Raising a lower bound for paired electrons, one operator at a time: 10 electrons in 7 orbitals of disulfane with its H3–S1–S2–H4 dihedral at 180°

Disulfane (H₂S₂, SMILES SS, with its heavy atoms numbered from the left), turned about its S1–S2 bond so that the dihedral H3–S1–S2–H4 is 180° (from 96°). Bond lengths in Å: S1–S2 2.04; S1–H3 1.34. We keep 10 electrons in 7 delocalized RHF/6-31G* orbitals, named by their main parts, and freeze the other 24. Filled in the mean field: 1 = σ(S1–H3) + σ(S1–S2) + sp(S1), 2 = σ(S1–H3) − σ(S1–S2), 3 = σ(S1–H3) + σ(S1–S2) − sp(S1), 4 = p(S1) + p(S2), 5 = p(S1) − p(S2). Empty: 6 = σ*(S1–S2), 7 = σ*(S1–H3).

We keep only the states in which every orbital is empty or holds a pair (seniority zero), so that each orbital is a pseudospin. Let b_p remove the pair from orbital p, and n_p = b_p†b_p. Operators on different orbitals commute, b_p b_p = 0 and b_p b_p† = 1 − n_p. Then H = Σ ε_p n_p + Σ_(p<q) [V_pq n_p n_q + K_pq (b_p†b_q + b_q†b_p)], where ε is the energy of a pair, V the repulsion of two pairs and K the exchange integral. It is defined by these rounded values, in millihartree, and any others are zero.
ε1 = −8290, ε2 = −7307, ε3 = −6943, ε4 = −6387, ε5 = −5998, ε6 = −6138, ε7 = −5748
V12 = 1557, V13 = 1538, V14 = 1355, V15 = 1316, V16 = 1471, V17 = 1651, V23 = 1420, V24 = 1332, V25 = 1283, V26 = 1391, V27 = 1556, V34 = 1257, V35 = 1238, V36 = 1316, V37 = 1455, V45 = 1149, V46 = 1377, V47 = 1166, V56 = 1330, V57 = 1150, V67 = 1228
K12 = 117, K13 = 84, K14 = 48, K15 = 37, K16 = 53, K17 = 59, K23 = 40, K24 = 18, K25 = 11, K26 = 65, K27 = 73, K34 = 18, K35 = 23, K36 = 45, K37 = 59, K45 = 120, K46 = 17, K47 = 10, K56 = 17, K57 = 11, K67 = 14

E₀ is the lowest energy of this H for 5 pairs. Leaving out states can only raise the energy, so a lower bound for this H is not one for the whole active space. ⟨H⟩ is linear in the moments, the expectation values of normal-ordered products. As H is real, we can take the state to be real, so that a product and its adjoint have the same moment. Minimizing ⟨H⟩ over all values of the moments that meet a chosen set of necessary conditions is a semidefinite program, and gives a lower bound (the moment or sum-of-squares hierarchy, or bootstrap).

The conditions that we impose are:
- Products of occupations have the moments of some probability distribution over determinants with 5 pairs. Any other moment has the box bounds ±0.5.
- The square O†O has ⟨O†O⟩ ≥ 0 for every real combination O of the operators in a chosen basis, so that their moment matrix ⟨A†B⟩ is positive semidefinite. The basis can hold products of b, b† and n on up to two orbitals. The matrix has a block for each change in the number of pairs: b (with nb), b† (with nb†), b†b (with 1, n and nn), bb and b†b†. A moment enters the program when it first appears in H or in a condition, so a larger basis can bring new unknowns. So we test a candidate on the known part of its matrix, leaving out the operators whose products with it are new moments.

This H is small enough to diagonalize, so we do that first. To make a trial state, we take the main kets of the exact lowest state, and optimize and round their amplitudes. This trial state, which we don't normalize, gives an upper bound. Its kets list the orbitals that hold a pair.
ψ = 500|1 2 3 4 5⟩ − 28|1 3 4 5 6⟩ − 24|1 3 4 5 7⟩ − 21|1 2 4 5 6⟩ − 21|1 2 4 5 7⟩ − 14|1 2 3 4 6⟩ − 12|2 3 4 5 7⟩ − 11|2 3 4 5 6⟩ − 8|1 2 3 5 6⟩ − 3|1 2 3 4 7⟩ + 3|1 4 5 6 7⟩ − 2|1 2 3 5 7⟩ + |3 4 5 6 7⟩
Its energy is U ≈ −21494.979, and its correlation energy, counted from its first ket, is 15.0. The orbitals hold 2.00, 1.99, 1.99, 2.00, 2.00, 0.01 and 0.01 electrons. By the gap we mean U minus the lower bound, and by a gain or loss a rise or fall of the lower bound. We also use E₀ to judge our progress and decide when to stop.

We start with these operators in the basis:
Block b: b1, b2, b3, b4, b5, b6, b7
Block b†: b1†, b2†, b3†, b4†, b5†, b6†, b7†
The bound is then −21496.288.

At each step we look for single operators or small groups that would rule out the current minimizer, and shortlist them, mainly by cheap estimates that use ψ. We try each candidate by solving again, and keep the one that raises the bound most per operator. Those that we show or work through are picked afterwards: the winner, and a sample that favours large gains and violations. Choices are made before rounding, and ties or very near ties are broken arbitrarily. Gains, losses and computed bounds follow from the rounded gaps, so a very small gain or loss shows as zero. Moments, matrix entries, weights and other diagnostics are each rounded from unrounded values, so they can disagree in the last digits, or show as zero when small. Numbers are computed in floating point unless they are called proved. Proved bounds are rounded outwards, and the windows between them come from the printed numbers, as do percentages. By the minimizer we mean the optimal moments, taken near their analytic centre if they aren't unique.

If a square averages to −v at the minimizer, forcing it up to zero should raise the bound by about kv²/2, where k is its stiffness. A new operator often gains more than that, since it allows other squares too. One extra solve gives the stiffness of every square: 1/k = gᵀ(∇²Φ)⁻¹g, where g is the gradient of that average with respect to the independent moments, and Φ = −μ Σ log det is the interior-point solver's barrier, summed over the blocks and scalar inequalities, at the central path's point with μ = gap/200.

Step 1. The gap is 1.309. We try 18 candidates, and show 8.
(a) The minimizer has ⟨n6n7⟩ = 0.0060 (0.000 in ψ), ⟨b6†b7⟩ = 0.0063 (0.0052 in ψ; coefficient 28 in ⟨H⟩, counting every term with this moment), ⟨n6⟩ = 0.007 and ⟨n7⟩ = 0.0060. For O = b7 − 0.7 b6 − 0.7 n6b7,
⟨O†O⟩ = ⟨n7⟩ + 0.49⟨n6⟩ + 0.49⟨n6n7⟩ − 1.4⟨b6†b7⟩ − 1.4⟨n6n7⟩ = 0.0060 + 0.0034 + 0.0029 − 0.0088 − 0.0084 = −0.0049, against 0.00056 in ψ.
Adding n6b7 would bring in 5 new moments, and give the enlarged matrix the lowest eigenvalue −0.0024, whose eigenvector's square has stiffness 760000, which suggests a gain of 2.2, except that a gain can't exceed the gap. It gains 0.949.
(b) For O = b6†b7 − 0.6 n6,
⟨O†O⟩ = [⟨n7⟩ − ⟨n6n7⟩] + 0.36⟨n6⟩ − 1.2⟨b6†b7⟩ = 0.0000 + 0.0025 − 0.0076 = −0.0051, against 0.00076 in ψ.
Adding n6 and b6†b7 would give eigenvalue −0.0037 and stiffness 360000, so we expect 2.5, except that a gain can't exceed the gap. They gain 0.949.
Gains from other candidates: b7†b6 and n7 → 0.774; n7b6 → 0.774; n1b2† → 0.173; n2b3† → 0.798; n2b3† and n3b2† → 0.801; n3b2† → 0.793.
We keep n6b7.

The dual solution is a certificate: it writes ⟨H⟩ as the bound plus nonnegative terms, such as weighted squares. A term's slack is its value in ψ, so the slacks add up to the gap and show where the bound, or ψ, falls short. In a tight certificate, an operator's square can therefore have a large weight only if the operator nearly annihilates ψ. A certificate's split into squares isn't unique, so squares that we quote in different places can come from different splits.

Step 2. The gap is 0.360. We try 31 candidates, and show 10.
Terms with most slack, taking at most one from each block: the square of b7 − 0.88 n6b7 − 0.62 b6 + … with weight 253 has 0.10; 26⟨n1n2n4n5n7⟩ has 0.05; the square of b3† + 0.99 b2† + 0.55 b1† − 0.28 b5† + … with weight 334 has 0.045.
(a) The minimizer has ⟨n3n7⟩ = 0.0052 (0.0029 in ψ), ⟨n3⟩ = 1.00, ⟨n7⟩ = 0.0052 and ⟨b3†b7⟩ = −0.046. For O = b3†b7 + 0.05 n3,
⟨O†O⟩ = [⟨n7⟩ − ⟨n3n7⟩] + 0.0025⟨n3⟩ + 0.1⟨b3†b7⟩ = 0.0000 + 0.0025 − 0.0046 = −0.0021, against 0.00008 in ψ.
Adding n3 and b3†b7 would give eigenvalue −0.0021 and stiffness 80000, so we expect 0.18. They gain 0.051.
(b) The minimizer has ⟨n6b5†b7⟩ = 0.027 (0.000 in ψ; coefficient 0 in ⟨H⟩), ⟨n5⟩ = 0.998, ⟨n6⟩ = 0.007 and ⟨n6n7⟩ = 0.001. For O = b5† − 0.9 n6b7†,
⟨O†O⟩ = [1 − ⟨n5⟩] + 0.81[⟨n6⟩ − ⟨n6n7⟩] − 1.8⟨n6b5†b7⟩ = 0.002 + 0.005 − 0.049 = −0.042, against 0.0060 in ψ.
Adding n6b7† would give eigenvalue −0.030 and stiffness 610, so we expect 0.27. It gains 0.165.
(c) The minimizer has ⟨n5n6⟩ = 0.005 and ⟨n5n7⟩ = 0.005. For O = b5†b7 − 0.9 n5n6,
⟨O†O⟩ = [⟨n7⟩ − ⟨n5n7⟩] + 0.81⟨n5n6⟩ − 1.8⟨n6b5†b7⟩ = 0.000 + 0.004 − 0.049 = −0.045, against 0.0046 in ψ.
Adding b5†b7 and n5n6 would give eigenvalue −0.024 and stiffness 620, so we expect 0.18. They gain 0.112.
Gains from other candidates: the constant and b3†b7 → 0.051; b5†b7 and n6 → 0.112; b5†b7, n6 and n5n6 → 0.112; n6b5 → 0.101; n6b3† → 0.036; n6b5† → 0.142; b5b6 and b6b7 → 0.101.
We keep n6b7†.

Step 3. The gap is 0.195. We try 22 candidates, and show 10.
Terms with most slack: the square of b7 + 0.27 b6 − 0.2 n6b7 + 0.06 b2 + … with weight 564 has 0.05; 26⟨n1n2n4n5n7⟩ has 0.05.
(a) The minimizer has ⟨n3n7⟩ = 0.0050 (0.0029 in ψ), ⟨n7⟩ = 0.0050 and ⟨b3†b7⟩ = −0.044. For O = n7b3† + 0.04 b7†,
⟨O†O⟩ = [⟨n7⟩ − ⟨n3n7⟩] + 0.0016[1 − ⟨n7⟩] + 0.08⟨b3†b7⟩ = 0.00000 + 0.00159 − 0.00352 = −0.00193, against 0.00002 in ψ.
Adding n7b3† would bring in 5 new moments, and give eigenvalue −0.0028 and stiffness 83000, so we expect 0.33, except that a gain can't exceed the gap. It gains 0.049.
(b) The minimizer has ⟨n1n6⟩ = 0.0064 (0.0059 in ψ). For A = n6b1† and B = b6†,
⟨A†A⟩ = ⟨n6⟩ − ⟨n1n6⟩ = 0.00010
⟨A†B⟩ = ⟨b1†b6⟩ = −0.023, ⟨B†B⟩ = 1 − ⟨n6⟩ = 0.99
So O = A + 0.02B has ⟨O†O⟩ = −0.00042, against 0.000006 in ψ.
Adding n6b1† would bring in 4 new moments, and give eigenvalue −0.00070 and stiffness 84000, so we expect 0.021. It gains 0.006.
Gains from other candidates: n2 and b2†b6 → 0.039; n3 and b3†b7 → 0.049; n3b7 → 0.049; n2b1† → 0.003; n6b2† → 0.039; n6b3† → 0.048; n7b5† → 0.014; b3†b6† and b6†b7† → 0.048.
We keep n7b3†. To see why n7b3† and b7† go together, note that n7b3†|1 2 4 5 7⟩ = b7†|1 2 3 4 5⟩. These kets have amplitudes −21 and 500 in ψ, so they cancel in n7b3† + 0.042 b7†. Its square averages to 0.000019 in ψ, against 0.0018 for n7b3† alone. The new certificate has n7b3† in the square of n7b3† + 0.04 b7† + 0.04 n6b7†, with weight 26.

Step 4. The gap is 0.146. We try 25 candidates, and show 11.
Terms with most slack: the square of b7 + 0.28 b6 − 0.19 n6b7 + 0.06 b2 + … with weight 562 has 0.047; the square of b2† − 0.21 b3† + 0.13 b4† + 0.09 b1† + … with weight 680 has 0.029; 345⟨n1n2n3n4n7⟩ has 0.012.
(a) The minimizer has ⟨b5†b7⟩ = −0.010 (−0.006 in ψ; coefficient 22 in ⟨H⟩). For A = b5†, B = n6b5† and C = b7†,
⟨A†A⟩ = 1 − ⟨n5⟩ = 0.00098
⟨A†B⟩ = ⟨n6⟩ − ⟨n5n6⟩ = 0.000976, ⟨B†B⟩ = ⟨n6⟩ − ⟨n5n6⟩ = 0.00098
⟨A†C⟩ = ⟨b5†b7⟩ = −0.0104, ⟨B†C⟩ = ⟨n6b5†b7⟩ = 0.0001, ⟨C†C⟩ = 1 − ⟨n7⟩ = 1.00
So O = A − 0.9B + 0.01C has ⟨O†O⟩ = −0.000093, against 0.000024 in ψ.
Adding n6b5† would bring in 5 new moments, and give eigenvalue −0.000068 and stiffness 8300000, so we expect 0.019. It gains 0.026.
(b) The minimizer has ⟨n1n6⟩ = 0.0064 (0.0059 in ψ). For A = b1†b6 and B = 1,
⟨A†A⟩ = ⟨n6⟩ − ⟨n1n6⟩ = 0.00009
⟨A†B⟩ = ⟨b1†b6⟩ = −0.023, ⟨B†B⟩ = 1
So O = A + 0.02B has ⟨O†O⟩ = −0.00043, against 0.000009 in ψ.
Adding the constant and b1†b6 would give eigenvalue −0.00043 and stiffness 240000, so we expect 0.022. They gain 0.007.
Gains from other candidates: n1 and b1†b6 → 0.007; n1b6 → 0.007; n3b6 → 0.001; n5b7 → 0.023; n6b1† → 0.007; n7b1† → 0.008; n7b2† → 0.005; n6b4† → 0.010; b1†b7† and b3†b7† → 0.008.
We keep n6b5†. The new certificate has n6b5† in the square of n6b5† − 0.9 b5† + …, with weight 427.

Step 5. The gap is 0.120. We try 23 candidates, and show 9.
The minimizer has ⟨n2n6⟩ = 0.00297 (0.00325 in ψ) and ⟨b2†b7⟩ = −0.0488 (−0.0478 in ψ; coefficient 146 in ⟨H⟩). For A = b2†, B = n6b2† and C = b7†,
⟨A†A⟩ = 1 − ⟨n2⟩ = 0.00543
⟨A†B⟩ = ⟨n6⟩ − ⟨n2n6⟩ = 0.00354, ⟨B†B⟩ = ⟨n6⟩ − ⟨n2n6⟩ = 0.00354
⟨A†C⟩ = ⟨b2†b7⟩ = −0.0488, ⟨B†C⟩ = ⟨n6b2†b7⟩ = −0.0006, ⟨C†C⟩ = 1 − ⟨n7⟩ = 1.00
So O = A − 0.9B + 0.05C has ⟨O†O⟩ = −0.00040, against 0.000048 in ψ.
Adding n6b2† would bring in 4 new moments, and give eigenvalue −0.00029 and stiffness 610000, so we expect 0.026. It gains 0.007.
Other candidates:
add | lowest eigenvector of the enlarged matrix | eigenvalue −v | eigenvector's square in ψ | k | kv²/2 | gain
n1, b1†b6 | b1†b6 + 0.023 n1 | −0.00043 | 0.000006 | 260000 | 0.024 | 0.006
n1b6 | 0.7 b6 − 0.7 n1b6 + … | −0.00022 | 0.000006 | 980000 | 0.024 | 0.006
n2b7 | 0.7 b7 − 0.7 n2b7 − 0.1 n6b7 + 0.04 b2 | −0.00022 | 0.000015 | 850000 | 0.021 | 0.007
n4b7 | 0.7 b7 − 0.7 n4b7 + … | −0.000021 | 0.0000034 | 31000000 | 0.007 | 0.009
n7b3 | 0.9 b7 − 0.4 n6b7 − 0.3 b6 − 0.09 n7b3 + … | −0.000022 | 0.000014 | 860000 | <0.001 | 0.016
n2b1† | 0.8 n2b1† − 0.5 b2† + 0.4 b1† | −0.00010 | 0.000031 | 790000 | 0.004 | 0.001
n6b1† | 0.9 n6b1† + 0.5 b1† + 0.03 b6† + … | −0.00071 | 0.000012 | 100000 | 0.025 | 0.006
n7b2† | 0.9 n7b2† + 0.3 b2† − 0.3 b3† + 0.05 b7† + … | −0.00057 | 0.000083 | 97000 | 0.016 | 0.006
We keep n7b3.

Step 6. The gap is 0.104. We try 23 candidates, and show 10.
Slack in each block or other part of the certificate, leaving out any that rounds to zero: determinants 0.014, b 0.036, b† 0.054.
Terms with most slack: the square of b7 + 0.69 b6 + 0.09 b2 + 0.08 n6b7 + … with weight 367 has 0.029; the square of b2† − 0.23 b3† − 0.12 n7b3† + 0.09 b4† + … with weight 589 has 0.028; 15⟨n2n3n4n5n6⟩ has 0.007.
The minimizer has ⟨n2n7⟩ = 0.00287 (0.0024 in ψ), ⟨n2⟩ = 0.99, ⟨n7⟩ = 0.00485 and ⟨b2†b7⟩ = −0.0487. For O = b7 − 0.9 n2b7 + 0.05 b2,
⟨O†O⟩ = ⟨n7⟩ + 0.81⟨n2n7⟩ + 0.0025⟨n2⟩ − 1.8⟨n2n7⟩ + 0.1⟨b2†b7⟩ = 0.00485 + 0.00232 + 0.00248 − 0.00517 − 0.00487 = −0.00039, against 0.000052 in ψ.
Adding n2b7 would bring in 5 new moments, and give eigenvalue −0.00022 and stiffness 1200000, so we expect 0.029. It gains 0.007.
Other candidates:
add | eigenvector | −v | in ψ | k | kv²/2 | gain
n1, b1†b6 | b1†b6 + 0.023 n1 | −0.00044 | 0.000006 | 290000 | 0.028 | 0.006
n1b2† | 0.9 b1† − 0.4 n1b2† − 0.04 b2† | −0.000010 | 0.000023 | 33000000 | 0.002 | 0.001
n6b1† | 0.9 n6b1† + 0.5 b1† + 0.03 b6† + … | −0.00072 | 0.000013 | 110000 | 0.029 | 0.007
n7b1† | 0.8 b1† − 0.5 n7b1† − 0.4 b3† + … | −0.00027 | 0.000005 | 1300000 | 0.047 | 0.008
n6b2† | 0.8 b2† − 0.5 n6b2† + 0.04 b7† + … | −0.00027 | 0.000004 | 850000 | 0.031 | 0.007
n7b2† | 0.9 n7b2† + 0.3 b2† − 0.3 b3† + 0.05 b7† + … | −0.00055 | 0.000084 | 170000 | 0.026 | 0.006
n6b3† | 0.8 n6b3† + 0.4 n7b3† + 0.4 b3† + 0.05 b6† + … | −0.000058 | 0.000052 | 350000 | 0.001 | 0.000
n6b4† | 0.9 b4† − 0.5 n6b4† + … | −0.000025 | 0.0000049 | 30000000 | 0.009 | 0.011
n7b4† | 0.9 n7b4† + 0.5 b4† − 0.2 b3† + 0.04 n6b7† + … | −0.000077 | 0.000024 | 2100000 | 0.006 | 0.007
We keep n6b4†.

With 6 operators added, the bound is −21495.072 and the gap is 0.093. We stop here, because little is left to gain in this way.

Gains from completing one block: b†b → 0.050; b → 0.049; b† → 0.050; bb → 0.002; b†b† → 0.017.
Putting every allowed operator into the basis would leave a gap of 0.043.

To see which of the first 5 choices still matter, we take each out of the final basis in turn:
operators | gain when added | loss if removed now
n6b7 | 0.949 | 0.803
n6b7† | 0.165 | 0.010
n7b3† | 0.049 | 0.066
n6b5† | 0.026 | 0.028
n7b3 | 0.016 | 0.016

A cheaper search takes the candidate with the highest score per operator at each step, without trying the others. Let −v be the lowest eigenvalue that the candidate's block would have at the minimizer, and s the average in ψ of that eigenvector's square. From the same start, each score picks up to 6 operators, and stops sooner if it finds no candidate that fits. These are its picks, and the gap after each:
By the violation v: n2b3† → 0.511; n2b3 → 0.497; n7b3† → 0.449; n2b1† → 0.374; n3b1† → 0.208; n1b5† → 0.183.
By the relative violation v/(v + s): n2b1† → 1.128; n2b3† → 0.403; n3b1† → 0.272; n2b6 → 0.239; n3b7 → 0.223; n2b6† → 0.164.
By their product v²/(v + s): n2b3† and n3b2† → 0.508; n7b3† → 0.456; n2b1† → 0.381; n3b1† → 0.216; n7b2† → 0.191.
By the estimate kv²/2, capped at gap × v/(v + s): n2b3† → 0.511; n2b1† → 0.403; n3b1† → 0.272; n3b7 → 0.223; n6b7† and n7b6† → 0.155.
The search above left 0.093 after 6 operators.

For a proof in whole numbers, we take the conditions that we chose, and leave out operators or split blocks wherever that loses little. We then search for whole numbers near their sum-of-squares certificate for 100⟨H⟩, by lattice reduction and simulated annealing, having found nothing good enough for 40⟨H⟩. Each Gram matrix Z below is given by its lower triangle. It is positive semidefinite, since in Gaussian elimination every pivot is positive, and so Σ Z_AB ⟨A†B⟩ ≥ 0.

b7: 66257
b6: 1041 34651
n6b7: −25360 22444 25413
n7b3: −5694 965 2884 550
b2: 3289 1955 0 −224 268
b3: 2824 1516 −107 −198 221 183
b1: 1550 846 −53 −109 122 101 56
b5: 474 1016 483 −11 79 63 35 33
b4: 303 549 242 −9 45 36 20 18 10
Pivots: 66257, 34635, 641, 28, 0.10, 0.04, 0.17, 0.15, 0.02

b1†: 144344
n6b4†: 0 98674
b2†: 11578 0 73163
b4†: 4780 −66867 1755 67173
b3†: 8299 0 3779 1764 58067
n6b5†: 0 23571 0 −11793 0 50424
n7b3†: 109 0 224 9 −22884 0 48544
b5†: 3665 −11778 1021 11982 2237 −41969 11 42199
b6†: 4454 865 4545 286 2984 441 −965 243 520
b7†: 4350 −416 4011 697 1929 −374 1147 626 416 439
n6b7†: 53 605 0 −431 −1355 327 1462 −436 −57 0 70
Pivots: 144344, 98674, 72234, 21676, 57361, 43986, 39401, 3762, 0.03, 0.05, 0.40

Subtract the averages of all these from 100⟨H⟩. For example, these coefficients of 100⟨H⟩ split as follows:
⟨b1†b2⟩: 23400 = 244 (b) + 23156 (b†)
⟨b1†b6⟩: 10600 = 1692 (b) + 8908 (b†)
⟨b1†b7⟩: 11800 = 3100 (b) + 8700 (b†)
⟨b2†b6⟩: 13000 = 3910 (b) + 9090 (b†)
⟨b2†b7⟩: 14600 = 6578 (b) + 8022 (b†)
⟨b3†b6⟩: 9000 = 3032 (b) + 5968 (b†)
⟨b3†b7⟩: 11800 = 5648 (b) + 6152 (b†)
⟨b4†b6⟩: 3400 = 1098 (b) + 2302 (b†)
⟨b5†b6⟩: 3400 = 2032 (b) + 1368 (b†)
The part of the remainder that has only occupations is −385905 − 684712⟨n1⟩ − 657805⟨n2⟩ − 636416⟨n3⟩ − 571537⟨n4⟩ − 557634⟨n5⟩ − 579427⟨n6⟩ − 643394⟨n7⟩ + 155700⟨n1n2⟩ + 153800⟨n1n3⟩ + 135500⟨n1n4⟩ + 131600⟨n1n5⟩ + 147100⟨n1n6⟩ + 165100⟨n1n7⟩ + 142000⟨n2n3⟩ + 133200⟨n2n4⟩ + 128300⟨n2n5⟩ + 139100⟨n2n6⟩ + 155600⟨n2n7⟩ + 125700⟨n3n4⟩ + 123800⟨n3n5⟩ + 131600⟨n3n6⟩ + 148122⟨n3n7⟩ + 114900⟨n4n5⟩ + 102640⟨n4n6⟩ + 116600⟨n4n7⟩ + 99486⟨n5n6⟩ + 115000⟨n5n7⟩ + 148177⟨n6n7⟩.
Its lowest values on determinants are −2149509 on n1n2n3n4n5, −2149505 on n1n3n4n5n6, −2149494 on n1n2n4n5n6, −2149487 on n1n2n4n5n7, −2149476 on n1n3n4n5n7 and −2149469 on n2n3n4n5n7.
Every other moment cancels.
So E₀ ≥ −2149509/100. The computed bound was −21495.072, so this shorter proof gives up 0.018.

With the trial state, we have proved −21495.090 ≤ E₀ ≤ −21494.979, a window of 0.111, or 0.74% of ψ's correlation energy. Our earlier diagonalization gave E₀ ≈ −21495.022, so the lower bound is off by 0.068 and the upper by 0.043.